Ising chain, with J₁, J₂, J₄ and h

An infinite chain has spins σ = ±1. The energy is the sum over i of w = J₁σᵢ₋₁σᵢ + J₂σᵢ₋₂σᵢ + J₄σᵢ₋₄σᵢ − hσᵢ. Bound the least energy per site, E₀, over all sequences, for (J₁, J₂, J₄, h) = (1, 1, −2, 2), (2, −1, 2, 2) and (−1, 1, 2, 1).

A sequence is a walk v → v′ on 16 states, the last four symbols, and w(x) is the cost of appending x. For any function u, u(v′) − u(v) telescopes, so E₀ ≥ min [w + u(v′) − u(v)] over all steps. Any cycle's mean cost is an upper bound, and the best u reaches the minimum mean cycle.

For (1, 1, −2, 2), no step is cheaper than appending + to ++−−, so E₀ ≥ −1 − 1 − 2 − 2 = −6. Let fₖ(v) = min [w + fₖ₋₁(v′)], with f₀ = 0, be the least cost of k steps from v.

v | w(+) | w(−) | f₁ | f₂ | f₃ | f₄
++++ | −2 | 2 | −2 | −4 | −6 | −8
+++− | −4 | 4 | −4 | −8 | −10 | −12
++−+ | −4 | 4 | −4 | −6 | −8 | −12
++−− | −6 | 6 | −6 | −10 | −12 | −12
+−++ | −2 | 2 | −2 | −4 | −8 | −12
+−+− | −4 | 4 | −4 | −4 | −8 | −8
+−−+ | −4 | 4 | −4 | −6 | −6 | −12
+−−− | −6 | 6 | −6 | −6 | −8 | −8
−+++ | 2 | −2 | −2 | −6 | −10 | −12
−++− | 0 | 0 | 0 | −6 | −10 | −12
−+−+ | 0 | 0 | 0 | −4 | −4 | −8
−+−− | −2 | 2 | −2 | −6 | −8 | −8
−−++ | 2 | −2 | −2 | −2 | −8 | −12
−−+− | 0 | 0 | 0 | −2 | −6 | −8
−−−+ | 0 | 0 | 0 | −2 | −2 | −8
−−−− | −2 | 2 | −2 | −2 | −4 | −4

Cutting the walk into free pieces of k steps gives E₀ ≥ min fₖ/k = −6, −5, −4, −3. Karp's algorithm finds the cycle (+++−), which gives E₀ ≤ −3, leaving gaps of 55%, 36%, 18%, 0. Gaps are relative to the full range of the energy per site, from the minimum to the maximum mean cycle, 11/2. Take u = min [fₖ + 3k] over k = 0 to 4. Then no excess Δ = w + u(v′) − u(v) + 3 is negative:

v | u | Δ(+) | Δ(−)
++++ | 0 | 1 | 3
+++− | −2 | 0 | 5
++−+ | −1 | 0 | 7
++−− | −4 | 0 | 10
+−++ | 0 | 0 | 4
+−+− | −1 | 0 | 8
+−−+ | −1 | 0 | 8
+−−− | −3 | 0 | 12
−+++ | −1 | 6 | 0
−++− | −1 | 3 | 0
−+−+ | 0 | 3 | 2
−+−− | 0 | 0 | 2
−−++ | 0 | 4 | 0
−−+− | 0 | 3 | 3
−−−+ | 0 | 3 | 3
−−−− | 0 | 1 | 5

Δ vanishes along +++− → ++−+ → +−++ → −+++ → +++−, which repeats (+++−), so E₀ = (2J₄ − h)/2 = −3. The only other such cycle, (++−−), shares no state with it, so there is no residual entropy. Now vary h ≥ 0 alone. As E₀ is concave, certificates at the crossings and limits (not shown) prove the whole table.

a ground state | E₀ | range
(++−−) | −3 | 0 ≤ h ≤ 2
(+++−) | (−4 − h)/2 | 2 ≤ h ≤ 4
(+) | −h | h ≥ 4

For (2, −1, 2, 2), no step is cheaper than appending + to −++−, so E₀ ≥ −2 − 1 − 2 − 2 = −7.

v | w(+) | w(−) | f₁ | f₂ | f₃ | f₄
++++ | 1 | −1 | −1 | −4 | −7 | −10
+++− | −3 | 3 | −3 | −6 | −9 | −10
++−+ | 3 | −3 | −3 | −6 | −7 | −8
++−− | −1 | 1 | −1 | −4 | −11 | −12
+−++ | 1 | −1 | −1 | −8 | −11 | −14
+−+− | −3 | 3 | −3 | −4 | −5 | −12
+−−+ | 3 | −3 | −3 | −10 | −11 | −12
+−−− | −1 | 1 | −1 | −4 | −7 | −10
−+++ | −3 | 3 | −3 | −4 | −7 | −10
−++− | −7 | 7 | −7 | −10 | −13 | −14
−+−+ | −1 | 1 | −1 | −2 | −9 | −12
−+−− | −5 | 5 | −5 | −8 | −15 | −16
−−++ | −3 | 3 | −3 | −6 | −7 | −10
−−+− | −7 | 7 | −7 | −8 | −9 | −16
−−−+ | −1 | 1 | −1 | −6 | −7 | −8
−−−− | −5 | 5 | −5 | −6 | −11 | −12

So E₀ ≥ min fₖ/k = −7, −5, −5, −4. Karp's algorithm finds the cycle (++−+−), which gives E₀ ≤ −3, leaving gaps of 50%, 25%, 25%, 13%. Gaps are relative to the full range, 8. Take u = min [fₖ + 3k] over k = 0 to 4. Then no excess Δ = w + u(v′) − u(v) + 3 is negative:

v | u | Δ(+) | Δ(−)
++++ | 0 | 4 | 2
+++− | 0 | 0 | 4
++−+ | 0 | 4 | 0
++−− | −2 | 0 | 6
+−++ | −2 | 6 | 0
+−+− | 0 | 0 | 0
+−−+ | −4 | 10 | 0
+−−− | 0 | 2 | 2
−+++ | 0 | 0 | 6
−++− | −4 | 0 | 12
−+−+ | 0 | 0 | 4
−+−− | −6 | 0 | 14
−−++ | 0 | 0 | 2
−−+− | −4 | 0 | 8
−−−+ | 0 | 2 | 0
−−−− | −2 | 0 | 8

Δ vanishes along +−+− → −+−+ → +−++ → −++− → ++−+ → +−+−, which repeats (++−+−), so E₀ = (J₂ − 3J₁ − 3J₄ − h)/5 = −3. Other cycles, such as (++−+−−+−), have no excess either. In all, 9 steps on 8 states lie on such cycles. The largest eigenvalue of their adjacency matrix is the root 1.1148 of x⁸ − x³ − 1, whose logarithm, 0.109, is the residual entropy per site. Now vary J₂ alone.

a ground state | E₀ | range
(+−) | J₂ | J₂ ≤ −7/2
(++−+−) | (J₂ − 14)/5 | −7/2 ≤ J₂ ≤ −1
(++−+−−+−) | −3 | −1 ≤ J₂ ≤ 3
(++−) | (−6 − J₂)/3 | 3 ≤ J₂ ≤ 6
(++−−) | 2 − J₂ | J₂ ≥ 6

For (−1, 1, 2, 1), no step is cheaper than appending + to −+−+, so E₀ ≥ −1 − 1 − 2 − 1 = −5.

v | w(+) | w(−) | f₁ | f₂ | f₃ | f₄ | f₅ | f₆ | f₇
++++ | 1 | −1 | −1 | −4 | −5 | −6 | −9 | −14 | −17
+++− | 3 | −3 | −3 | −4 | −5 | −8 | −13 | −16 | −19
++−+ | −1 | 1 | −1 | −2 | −5 | −6 | −9 | −12 | −13
++−− | 1 | −1 | −1 | −2 | −5 | −10 | −13 | −16 | −17
+−++ | 1 | −1 | −1 | −2 | −3 | −6 | −7 | −10 | −13
+−+− | 3 | −3 | −3 | −6 | −7 | −10 | −13 | −14 | −17
+−−+ | −1 | 1 | −1 | −4 | −7 | −8 | −11 | −12 | −13
+−−− | 1 | −1 | −1 | −4 | −9 | −12 | −15 | −16 | −19
−+++ | −3 | 3 | −3 | −4 | −7 | −8 | −9 | −12 | −17
−++− | −1 | 1 | −1 | −2 | −3 | −6 | −9 | −12 | −15
−+−+ | −5 | 5 | −5 | −6 | −7 | −8 | −11 | −12 | −15
−+−− | −3 | 3 | −3 | −4 | −7 | −10 | −11 | −14 | −15
−−++ | −3 | 3 | −3 | −6 | −7 | −10 | −11 | −12 | −15
−−+− | −1 | 1 | −1 | −6 | −7 | −8 | −9 | −12 | −13
−−−+ | −5 | 5 | −5 | −8 | −11 | −12 | −15 | −16 | −17
−−−− | −3 | 3 | −3 | −8 | −11 | −14 | −15 | −18 | −19

So E₀ ≥ min fₖ/k = −5, −4, −11/3, −7/2, −3, −3, −19/7. Karp's algorithm finds the cycle (++++−−−−), which gives E₀ ≤ −5/2, leaving gaps of 38%, 23%, 18%, 15%, 7.7%, 7.7%, 3.3%. Gaps are relative to the full range, 13/2. Take u = min [fₖ + (5/2)k] over k = 0 to 7. Then no excess Δ = w + u(v′) − u(v) + 5/2 is negative:

v | u | Δ(+) | Δ(−)
++++ | 0 | 7/2 | 0
+++− | −3/2 | 7 | 0
++−+ | 0 | 3/2 | 5/2
++−− | −1 | 9/2 | 0
+−++ | 0 | 3 | 3/2
+−+− | −1 | 4 | 0
+−−+ | 0 | 1/2 | 5/2
+−−− | −5/2 | 5/2 | 0
−+++ | −1/2 | 0 | 9/2
−++− | 0 | 3/2 | 5/2
−+−+ | −5/2 | 0 | 9
−+−− | −1/2 | 0 | 7/2
−−++ | −1 | 0 | 13/2
−−+− | −1 | 0 | 4
−−−+ | −7/2 | 0 | 10
−−−− | −4 | 0 | 11/2

Δ vanishes along −−−− → −−−+ → −−++ → −+++ → ++++ → +++− → ++−− → +−−− → −−−−, which repeats (++++−−−−), so E₀ = (J₁ − 2J₄)/2 = −5/2. No other cycle ties. A cheapest fault, …(++++−−−−) ++++−−−++++−−−− (++++−−−−)…, pays 5/2 on +−−− → −−−+. Now vary h ≥ 0 alone.

a ground state | E₀ | range
(++++−−−−) | −5/2 | 0 ≤ h ≤ 7/2
(++++−−) | (−4 − h)/3 | 7/2 ≤ h ≤ 5
(+) | 2 − h | h ≥ 5